Is there a complete gap above band 2 of an orthorhombic lattice with space group Pmna?

An atom in the infinite continuum has H = −∇² + V with

V = 1.5 cos y − cos x cos z − sin y sin z.

The coordinates are the phases bᵢ·r of the cell's reciprocal basis, so ∇² = ∂x² + 1.5∂y² + 2∂z², with energies in units of ħ²b₁²/2m. Reciprocal vectors G = (h, j, l) have integer entries, and |G|² = h² + 1.5j² + 2l². Bound Δ = min E₃(k) − max E₂(k), over the whole Brillouin zone of the primitive cell.

Bounds are rounded outwards (lower ones down, upper ones up), and squared distances are rounded up. Percentages and bounds on Δ come from the printed numbers, unless marked “before rounding” or “by slope”.

Term by term V ≥ −(1.5×1 + 1×1 + 1×1) = −3.5, and subdividing the cell proves V ≥ v = −2.51. Treated as separate oscillators (uncertified), the wells give Δ ≈ 0.88.

well at (in units of π) | per primitive cell | V | curvatures κ | quanta √(2κ) | lowest level
(0, 1, 0) | 2 | −2.50 | 0.388, 1.00, 3.86 | 0.881, 1.41, 2.78 | 0.04

Symmetry and time reversal leave 1/8 of the zone, a polyhedron with corners Γ = (0, 0, 0), X = (1/2, 0, 0), Y = (0, 1/2, 0), Z = (0, 0, 1/2), S = (1/2, 1/2, 0), U = (1/2, 0, 1/2), T = (0, 1/2, 1/2) and R = (1/2, 1/2, 1/2), where |k|² ≤ 9/8. Plane waves up to a cutoff give upper bounds. On the rest H(k) ≥ d(G) = (|G| − |k|max)² − 2.51. If every d exceeds 1.2, subtracting Σ V|G⟩⟨G|V/(d − 1.2) over them (Schur) gives a lower matrix, whose levels below 1.2 are lower bounds at every k. Where a coarse search puts the edges, the two matrices give:

G² up to | waves | least d | E₂ at Y | E₃ at U
4.5 | 29 | (√5.5 − 1.06)² − 2.51 ≈ −0.9 | ≤ 0.3052, no lower bound | ≤ 0.3431, no lower bound
9 | 71 | (√9.5 − 1.06)² − 2.51 ≈ 1.6 | [0.1515, 0.2108] | [0.1572, 0.3014]
15.5 | 149 | (√16 − 1.06)² − 2.51 ≈ 6.1 | [0.2051, 0.2065] | [0.28998, 0.29043]
23.5 | 273 | (√24 − 1.06)² − 2.51 ≈ 12.2 | [0.205896, 0.205909] | [0.290273, 0.290291]

With 273 waves, the symmetry points and corners (not all listed) show that Δ ≤ 0.2903 − 0.2058 = 0.0845:

k | levels for V = 0 | lower bands, roughly | E₂ | E₃
Γ | 0, 1 (×2) | −0.699 | [0.1592, 0.1593] | [0.3570, 0.3571]
X | 1/4 (×2), 7/4 (×4) | −0.459 | [−0.4589, −0.4588] | [1.1328, 1.1329]
Y | 3/8 (×2), 11/8 (×4) | −0.652 | [0.2058, 0.2060] | [0.4036, 0.4037]
Z | 1/2 (×2), 3/2 (×4) | −0.267 | [−0.2671, −0.2670] | [0.8361, 0.8362]
S | 5/8 (×4) | −0.412 | [−0.4123, −0.4122] | [0.8531, 0.8532]
U | 3/4 (×4) | −0.177 | [−0.1769, −0.1768] | [0.2902, 0.2903]

In between, use that H(k) − |k|² is affine in k. Cut the domain into six cells and freeze the two lowest states of each centre. Their top Ritz value is at least E₂ and convex in k, so the corners prove E₂ ≤ 0.8262:

corners | top Ritz value there
Γ, Z, T, R | 0.8262, −0.0918, −0.0269, 0.1339
Γ, Z, U, R | 0.5770, 0.0338, −0.0232, 0.2135
Γ, Y, T, R | 0.5690, 0.4300, 0.2856, 0.0809
Γ, Y, S, R | 0.4568, 0.3240, −0.3502, 0.0959
Γ, X, U, R | 0.2865, −0.3722, −0.0009, 0.2349
Γ, X, S, R | 0.3385, −0.3676, −0.2948, 0.1659

For E₃, cut the domain afresh, and in each cell add to the lower matrix a large multiple of the projector on the centre's two lowest states. That has rank two, so the least eigenvalue μ is still at most E₃. For any point c, μ − |k − c|² is concave in k, so its least value at the corners bounds the whole cell. With rounded entries this gives E₃ ≥ −0.0880:

corners | μ there | c | squared distance to c | least difference
Γ, Z, T, R | 0.3414, 0.7688, 0.7719, 0.1729 | (0.29, 0.29, 0.29) | 0.3785, 0.2985, 0.2385, 0.1985 | −0.0371
Γ, Z, U, R | 0.3133, 0.5763, 0.1571, 0.1813 | (0.3, 0.23, 0.3) | 0.3494, 0.2494, 0.1994, 0.2294 | −0.0481
Γ, Y, T, R | 0.3192, 0.3651, 0.4386, 0.1564 | (0.29, 0.29, 0.29) | 0.3785, 0.3185, 0.2385, 0.1985 | −0.0593
Γ, Y, S, R | 0.2785, 0.3255, 0.8145, 0.1461 | (0.28, 0.28, 0.28) | 0.3528, 0.3078, 0.2778, 0.2178 | −0.0743
Γ, X, U, R | 0.2758, 1.0843, 0.1399, 0.1436 | (0.3, 0.25, 0.3) | 0.3638, 0.3138, 0.2138, 0.2138 | −0.0880
Γ, X, S, R | 0.2704, 1.0684, 0.7513, 0.1322 | (0.28, 0.28, 0.28) | 0.3528, 0.3228, 0.2778, 0.2178 | −0.0856

Conversely, E₂ ≥ 0.205896 at Y and E₃ ≤ 0.290291 at U, so Δ ≤ 0.084395. The slack is the distance to that, as a share of its size. Now bisect the worst cell repeatedly, each half keeping its parent's bound if that is better. Here the corner values and distances aren't rounded. For comparison, the last column uses only that √(E + 2.51) has slope at most 1 in k, with at least as many cells.

cells | max E₂ ≤ | min E₃ ≥ | Δ ≥ | slack | time | Δ ≥, by slope
6 + 6 | 0.8262 | −0.0842 | −0.9104 | 1179% | 0.3 s | −3.6496
8 + 8 | 0.5770 | −0.0728 | −0.6498 | 870% | 0.4 s | −3.3833
40 + 40 | 0.2771 | 0.1872 | −0.0899 | 207% | 2.9 s | −1.6731
200 + 200 | 0.2174 | 0.2749 | 0.0575 | 32% | 18 s | −0.8138
800 + 800 | 0.20635 | 0.29026 | 0.08391 | 0.57% | 68 s | −0.3815

So 0.08391 ≤ Δ ≤ 0.084395, and the gap is complete. Before rounding, the cutoff's uncertainty in the two levels behind the upper bound makes up 6.2% of this interval. Discarding the cells whose bounds rule them out puts the minimum within 0.045 of U, up to symmetry. The oscillator estimate is about 10 times the gap.

The same proof at other depths gives:

V scaled by | max E₂ | min E₃ | Δ
0.25 | [1.0303, 1.0421] | [0.6289, 0.6380] | [−0.4132, −0.3923]
0.5 | [0.8162, 0.8370] | [0.6521, 0.6643] | [−0.1849, −0.1519]
0.75 | [0.5584, 0.5711] | [0.4889, 0.5012] | [−0.0822, −0.0572]
1 | [0.205896, 0.20635] | [0.29026, 0.290291] | [0.08391, 0.084395]

The gap opens between 0.75 and 1 times this depth.